The spectral gap from a supersymmetric partner

(a) On the line let W = tanh³x + 3 tanh x and H₋ = −d²/dx² + W² − W′. Bound the gap Δ above its ground state.
(b) As in (a), with W = tanh³x + 4 tanh x.

Bounds are rounded outwards (lower ones down, upper ones up). Percentages come from the rounded numbers as printed.

(a) With Q = d/dx + W, H₋ = Q†Q annihilates the normalizable exp(−∫W). QQ† has the same spectrum without that zero, so Δ is the lowest level of H = QQ† = −d²/dx² + V, with V = W² + W′. Put t = tanh x ∈ (−1, 1), so that t′ = 1 − t² and V = t⁶ + 3t⁴ + 9t² + 3, which tends to 16 on the left and 16 on the right.

The Bakry–Émery bound Δ ≥ inf 2W′ says nothing, as 2W′ = 6 − 6t⁴ gets down to 0.

For real w(x), integrating ‖ψ′ + wψ‖² by parts gives H = A†A + U, with A = d/dx + w and U = V + w′ − w². As A†A ≥ 0, Δ ≥ inf U, and a number lies under U if the difference can be written with no negative term.

With w = at, U = t⁶ + 3t⁴ + (−a² − a + 9)t² + a + 3, and inf U is largest near a = 2.70. For w = 8t/3,
  w′ = 8/3 − 8t²/3 and w² = 64t²/9
  U = t⁶ + 3t⁴ − 7t²/9 + 17/3
  U − 4313/768 = t⁶ + 3t⁴ − 7t²/9 + 13/256 = (t² − 1/8)²(t² + 13/4) + 11t²/576 ≥ 0
so Δ ≥ 4313/768 > 5.615.

No orthogonality is needed for an upper bound on the partner. Take ψ = φ = sech³x, so that ψ′/φ = −3t. Averaging over the normalized φ², (n + 6)⟨tⁿ⁺¹⟩ = n⟨tⁿ⁻¹⟩, so ⟨t²⟩ = 1/7, ⟨t⁴⟩ = 1/21 and ⟨t⁶⟩ = 5/231. Then
  kinetic = ⟨9t²⟩ = 9/7
  potential = ⟨t⁶ + 3t⁴ + 9t² + 3⟩ = 5/231 + 1/7 + 9/7 + 3 = 1028/231
and Δ ≤ 9/7 + 1028/231 = 1325/231 < 5.736.

So 5.615 ≤ Δ ≤ 5.736, a gap of 2.1% of Δ itself. Numerically (uncertified) Δ ≈ 5.7326. On the same scale the lower bound misses it by 2.1%, and the upper by 0.059%.

(b) Put t = tanh x ∈ (−1, 1), so that t′ = 1 − t² and V = t⁶ + 5t⁴ + 15t² + 4, which tends to 25 on the left and 25 on the right.

The Bakry–Émery bound Δ ≥ inf 2W′ says nothing, as 2W′ = −6t⁴ − 2t² + 8 gets down to 0.

With w = at, U = t⁶ + 5t⁴ + (−a² − a + 15)t² + a + 4, and inf U is largest near a = 3.57. For w = 7t/2,
  w′ = 7/2 − 7t²/2 and w² = 49t²/4
  U = t⁶ + 5t⁴ − 3t²/4 + 15/2
  U − 2391/320 = t⁶ + 5t⁴ − 3t²/4 + 9/320 = 5(t² − 3/40)² + t⁶ ≥ 0
so Δ ≥ 2391/320 > 7.4718.

Take ψ = φ = (sech x)^(15/4), so that ψ′/φ = −15t/4. Averaging over the normalized φ², (n + 15/2)⟨tⁿ⁺¹⟩ = n⟨tⁿ⁻¹⟩, so ⟨t²⟩ = 2/17, ⟨t⁴⟩ = 4/119 and ⟨t⁶⟩ = 8/595. Then
  kinetic = ⟨225t²/16⟩ = 225/136
  potential = ⟨t⁶ + 5t⁴ + 15t² + 4⟩ = 8/595 + 20/119 + 30/17 + 4 = 3538/595
and Δ ≤ 225/136 + 3538/595 = 36179/4760 < 7.6007.

So 7.4718 ≤ Δ ≤ 7.6007, a gap of 1.7% of Δ itself. Numerically (uncertified) Δ ≈ 7.59944. On the same scale the lower bound misses it by 1.7%, and the upper by 0.017%.